A waveguide of width 2 with two bulges

x | 0 | 2 | 8 | 12 | 15 | 18 | 24 | 26 | 27 | 29 | 30
ceiling | 2 | 1 | 0 | −2 | 2 | 0 | 0 | 3 | 0 | 1 | 0
floor | 0 | 0 | −1 | −3 | −2 | −1 | −1 | 0 | −1 | −1 | −2

Two hard walls run straight between these heights, and level beyond them. Bound the eigenvalues λₙ of −∇² below the continuum.

Bounds are rounded outwards (lower ones down, upper ones up), and all levels with the potential V are rounded down. Gaps and percentages come from the printed numbers.

The continuum's edge is π²/4 = 2.467401. A cross-section of width w costs at least V = π²/w², so the lowest level of −f″ + Vf is a lower bound. Trial states f(x) times the local transverse ground state instead see W = V + (π²(a² + ab + b²)/3 + (a − b)²/4)/w², where a and b are the floor's and ceiling's slopes. So every level of −f″ + Wf is an upper bound (Born–Huang).

x | w | a, b | Ww²
0 to 2 | 2 to 1 | 0, −1/2 | 13π²/12 + 1/16 = 10.75
2 to 8 | 1 | −1/6, −1/6 | 37π²/36 = 10.14
8 to 12 | 1 | −1/2, −1/2 | 5π²/4 = 12.34
12 to 15 | 1 to 4 | 1/3, 4/3 | 16π²/9 + 1/4 = 17.80
15 to 18 | 4 to 1 | 1/3, −2/3 | 10π²/9 + 1/4 = 11.22
18 to 24 | 1 | 0, 0 | π² = 9.870
24 to 26 | 1 to 3 | 1/2, 3/2 | 25π²/12 + 1/4 = 20.81
26 to 27 | 3 to 1 | −1, −3 | 16π²/3 + 1 = 53.64
27 to 29 | 1 to 2 | 0, 1/2 | 13π²/12 + 1/16 = 10.75
29 to 30 | 2 | −1, −1 | 2π² = 19.74

At the energy edge − κ², the solution that decays on the left starts with f′/f = κ. By Sturm, a level lies lower exactly if f has a node or ends with f′/f < −κ. In unit steps, integrate with each step's least V at κ = 1.2, and with its largest W at κ = 0.3. The integration carries unrounded values.

to x | w there | least V | f′/f | largest W | f′/f
1 | 3/2 | 2.467 | 1.200 | 4.780 | 1.458
2 | 1 | 4.386 | 1.813 | 10.755 | 2.888
3 | 1 | 9.870 | 2.970 | 10.144 | 2.787
4 | 1 | 9.870 | 2.974 | 10.144 | 2.787
5 | 1 | 9.870 | 2.974 | 10.144 | 2.787
6 | 1 | 9.870 | 2.974 | 10.144 | 2.787
7 | 1 | 9.870 | 2.974 | 10.144 | 2.787
8 | 1 | 9.870 | 2.974 | 10.144 | 2.787
9 | 1 | 9.870 | 2.974 | 12.337 | 3.155
10 | 1 | 9.870 | 2.974 | 12.337 | 3.156
11 | 1 | 9.870 | 2.974 | 12.337 | 3.156
12 | 1 | 9.870 | 2.974 | 12.337 | 3.156
13 | 2 | 2.467 | 1.296 | 17.796 | 3.926
14 | 3 | 1.097 | 0.602 | 4.449 | 1.516
15 | 4 | 0.617 | 0.073 | 1.977 | 0.382
16 | 3 | 0.617 | −0.373 | 1.246 | −0.931
17 | 2 | 1.097 | −0.481 | 2.804 | −3.048
18 | 1 | 2.467 | 0.780 | 11.216 | node
19 | 1 | 9.870 | 2.965 | 9.870 | –
20 | 1 | 9.870 | 2.974 | 9.870 | –
21 | 1 | 9.870 | 2.974 | 9.870 | –
22 | 1 | 9.870 | 2.974 | 9.870 | –
23 | 1 | 9.870 | 2.974 | 9.870 | –
24 | 1 | 9.870 | 2.974 | 9.870 | –
25 | 2 | 2.467 | 1.296 | 20.812 | –
26 | 3 | 1.097 | 0.602 | 5.203 | –
27 | 1 | 1.097 | 0.421 | 53.638 | –
28 | 3/2 | 4.386 | 1.775 | 10.755 | –
29 | 2 | 2.467 | 1.243 | 4.780 | –
30 | 2 | 2.467 | 1.204 | 4.935 | –

The first ends above −1.2 with no node, so no level is below 1.027. The second has a node, so λ₁ ≤ 2.378. These and finer steps give these levels, where with V only the first is a bound:

step | levels with V | with W
1 | 1.089, 1.937, 2.199 | 2.3762
1/4 | 1.259 | 1.842
1/32 | 1.325 | 1.738

Cutting off a lead 1.5 widths down with a Robin wall of coefficient κ leaves a tail that costs at least its threshold minus κ². So λₙ is at least the smaller of that and the cut region's n-th level, which finite elements bound by Lehmann–Goerisch. The same functions, with tails that decay at the rate κ, give upper bounds. Binding is the edge minus the upper bound.

n | κ | lower | upper | binding/edge | gap/binding
1 | 0.926 | 1.60971 | 1.60972 | 34.8% | 0.0012%

Neumann cuts at x = 0 and 30 leave level 2 at or above 3.080, so exactly one level lies below the edge. Of the binding energy of λ₁, in steps of 1/32, V gives 133%, and W gives 85%.